Cutting a C₂₀H₁₄ non-Kekulé diradical with four hexagons into fragments: lower bounds in the Hubbard model

The molecule is C₂₀H₁₄, with the SMILES [CH2]C(=C)c1cc2c3c(c4ccccc4cc3c1)[CH]C=C2. Its 20 carbons, numbered in that order, have one π orbital each, and the 23 bonds are 1–2–3, 4–5–…–17, 18–19–20, 2–4, 4–17, 6–20, 7–16, 8–18 and 9–14. The Hamiltonian is H = −t Σ hᵢⱼ + U Σ nᵢ↑nᵢ↓, where hᵢⱼ = Σσ (c†ᵢσ cⱼσ + h.c.) hops along a bond. Here t = 1 and U = 4, so energies are in units of t.

We bound E₀, the lowest energy of this finite lattice model with 20 π electrons, using interacting pieces of at most six atoms.

Bounds are rounded outwards (lower ones down, upper ones up), unless marked “about”. Gaps and percentages come from the printed numbers.

From above, the best determinant found, which breaks spin symmetry with |n↑ − n↓| up to 0.89, gives −10.567 and a matrix-product state of bond dimension 300 gives E₀ ≤ −12.675, with a hopping energy of −21.6. For a lower bound, put xᵢ = nᵢ − 1 and qᵢ = xᵢ²/2. Since Σxᵢ = 0, the on-site terms equal 4Σqᵢ. If H is cut into pieces, E₀ is at least the sum of their lowest eigenvalues, each taken over all electron numbers N and spins S (Anderson's bound).

Start with the bonds. Each term is shared equally among those of the 23 pieces that contain it. Like pieces share a row.

piece | how many | N, S | energy ≥
−h₁₂ + 4q₁ + (4/3)q₂ | 2 | 2, 0 | −1.0704
−h₂₄ + (4/3)(q₂ + q₄) | 6 | 2, 0 | −1.4416
−h₄₅ + (4/3)q₄ + 2q₅ | 10 | 2, 0 | −1.3334
−h₁₀,₁₁ + 2(q₁₀ + q₁₁) | 5 | 2, 0 | −1.2361

So E₀ ≥ −2×1.0704 − 6×1.4416 − 10×1.3334 − 5×1.2361 = −30.3049. The pieces' ground states disagree: ⟨q₂⟩ is 0.111 in {1, 2} but 0.171 in {2, 4} (the symmetry-averaged trial state has 0.119). Moving a little of a term to the piece where it contributes the higher energy raises the sum.

The next table tunes the shares, then adds a free-electron piece that spans the whole graph (its minimum is −Σ|one-electron levels|), and then lets overlapping pieces trade terms Sᵢ·Sⱼ, xᵢxⱼ and longer hops that cancel in the sum. A piece that lies inside a larger one is dropped. A linking piece is a bond that those rings miss, with its neighbours if that makes at most six.

pieces | how many | atoms in each | equal | tuned | free piece | trades | gap/hopping energy | seconds
bonds | 23 | 2 | −30.31 | −30.16 | −22.51 | −22.51 | 46% | 3.1
stars (an atom and its neighbours) | 18 | 3–4 | −17.72 | −15.36 | −15.36 | −15.20 | 12% | 5.8
connected triples | 34 | 3 | −19.97 | −18.30 | −17.77 | −17.72 | 23% | 12
hexagons with linking pieces | 5 | 6 | −16.12 | −15.73 | −15.58 | −15.52 | 13% | 12
connected sets of four | 57 | 4 | −19.83 | −15.08 | −15.08 | −14.59 | 8.9% | 100
bonds with all their neighbours | 21 | 4–6 | −17.35 | −14.59 | −14.59 | −14.04 | 6.3% | 77

For the bonds with all their neighbours, the three steps remove 59%, 0% and 12% of the equal shares' gap. The stars end above the hexagons with linking pieces, although the latter have up to six atoms. Without the free piece, the tuned bonds do worse than simply dropping U, which gives about −26.77.

Here is a whole certificate on the stars, with the shares from the column “tuned” rounded. A piece's slack is its mean in the trial state less its bound.

piece | copies | N, S | energy ≥ | slack
−(h₁₂ + h₂₃) − 0.5h₂₄ + 4(q₁ + q₃) + 4.1q₂ − 0.1q₄ | 1 | 4, 1 | −1.400 | 0.021
−0.5h₂₄ − 0.8(h₄₅ + h₄,₁₇) − 0.1q₂ + 3.9q₄ + 1.1q₅ + 1.3q₁₇ | 1 | 4, 1 | −1.409 | 0.227
−0.2(h₄₅ + h₅₆) + 0.1q₄ + 1.6q₅ | 1 | 3, 1/2 | −0.280 | 0.080
−0.2(h₄,₁₇ + h₁₆,₁₇) + 0.1q₄ + 1.5q₁₇ | 1 | 3, 1/2 | −0.290 | 0.081
−0.8h₅₆ − 0.6h₆₇ − 0.7h₆,₂₀ + 1.3q₅ + 4.1q₆ − 0.1q₇ + 0.5q₂₀ | 1 | 4, 1 | −1.424 | 0.260
−0.4(h₆₇ + h₇,₁₆) − 0.5h₇₈ + 4q₇ | 1 | tie, 2 to 6 electrons | −0.812 | 0.197
−0.3h₆,₂₀ − 0.4h₁₉,₂₀ − 0.1q₆ + 0.3q₁₉ + 2.6q₂₀ | 1 | 2, 0 or 4, 0 | −0.524 | 0.119
−0.5(h₇₈ + h₈₉) − 0.7h₈,₁₈ + 0.2q₇ + 4.1q₈ − 0.1q₉ + 0.7q₁₈ | 1 | 3, 1/2 or 5, 1/2 | −1.115 | 0.232
−0.6h₇,₁₆ − 0.9h₁₅,₁₆ − 0.8h₁₆,₁₇ − 0.1q₇ + 1.3q₁₅ + 4q₁₆ + 1.2q₁₇ | 1 | 4, 1 | −1.587 | 0.282
−0.5(h₈₉ + h₉,₁₄) − 0.7h₉,₁₀ + 4.3q₉ + 0.6q₁₀ | 1 | tie, 3 to 5 electrons | −1.105 | 0.233
−0.3h₈,₁₈ − 0.4h₁₈,₁₉ − 0.1q₈ + 2.9q₁₈ + 0.3q₁₉ | 1 | 2, 0 or 4, 0 | −0.494 | 0.125
−0.3h₉,₁₀ − 0.4h₁₀,₁₁ − 0.1q₉ + 2.6q₁₀ + 0.5q₁₁ | 1 | 2, 0 or 4, 0 | −0.495 | 0.097
−0.5h₉,₁₄ − 0.7h₁₃,₁₄ − 0.9h₁₄,₁₅ − 0.1q₉ + 0.4q₁₃ + 4.1q₁₄ + 1.5q₁₅ | 1 | 3, 1/2 or 5, 1/2 | −1.443 | 0.292
−0.6h₁₀,₁₁ − 0.5h₁₁,₁₂ + 0.8q₁₀ + 3.7q₁₁ − 0.2q₁₂ | 1 | 2, 0 or 4, 0 | −0.814 | 0.137
−0.5h₁₁,₁₂ − 0.6h₁₂,₁₃ − 0.2q₁₁ + 3.8q₁₂ + 1.1q₁₃ | 1 | 2, 0 or 4, 0 | −0.765 | 0.122
−0.4h₁₂,₁₃ − 0.3h₁₃,₁₄ + 0.4q₁₂ + 2.5q₁₃ − 0.1q₁₄ | 1 | 2, 0 or 4, 0 | −0.519 | 0.102
−0.1(h₁₄,₁₅ + h₁₅,₁₆) + 1.2q₁₅ | 1 | tie, 2 to 4 electrons | −0.113 | 0.051
−0.6(h₁₈,₁₉ + h₁₉,₂₀) + 0.4q₁₈ + 3.4q₁₉ + 0.9q₂₀ | 1 | 3, 1/2 | −0.887 | 0.142

So E₀ ≥ −1.400 − 1.409 − 0.280 − 0.290 − 1.424 − 0.812 − 0.524 − 1.115 − 1.587 − 1.105 − 0.494 − 0.495 − 1.443 − 0.814 − 0.765 − 0.519 − 0.113 − 0.887 = −15.476. The slacks add up to 2.800, which is this certificate's gap up to rounding, and 10% of that lies in the piece on {9, 13, 14, 15}. The best entry in the table of all the cuts gives −14.04 ≤ E₀ ≤ −12.675.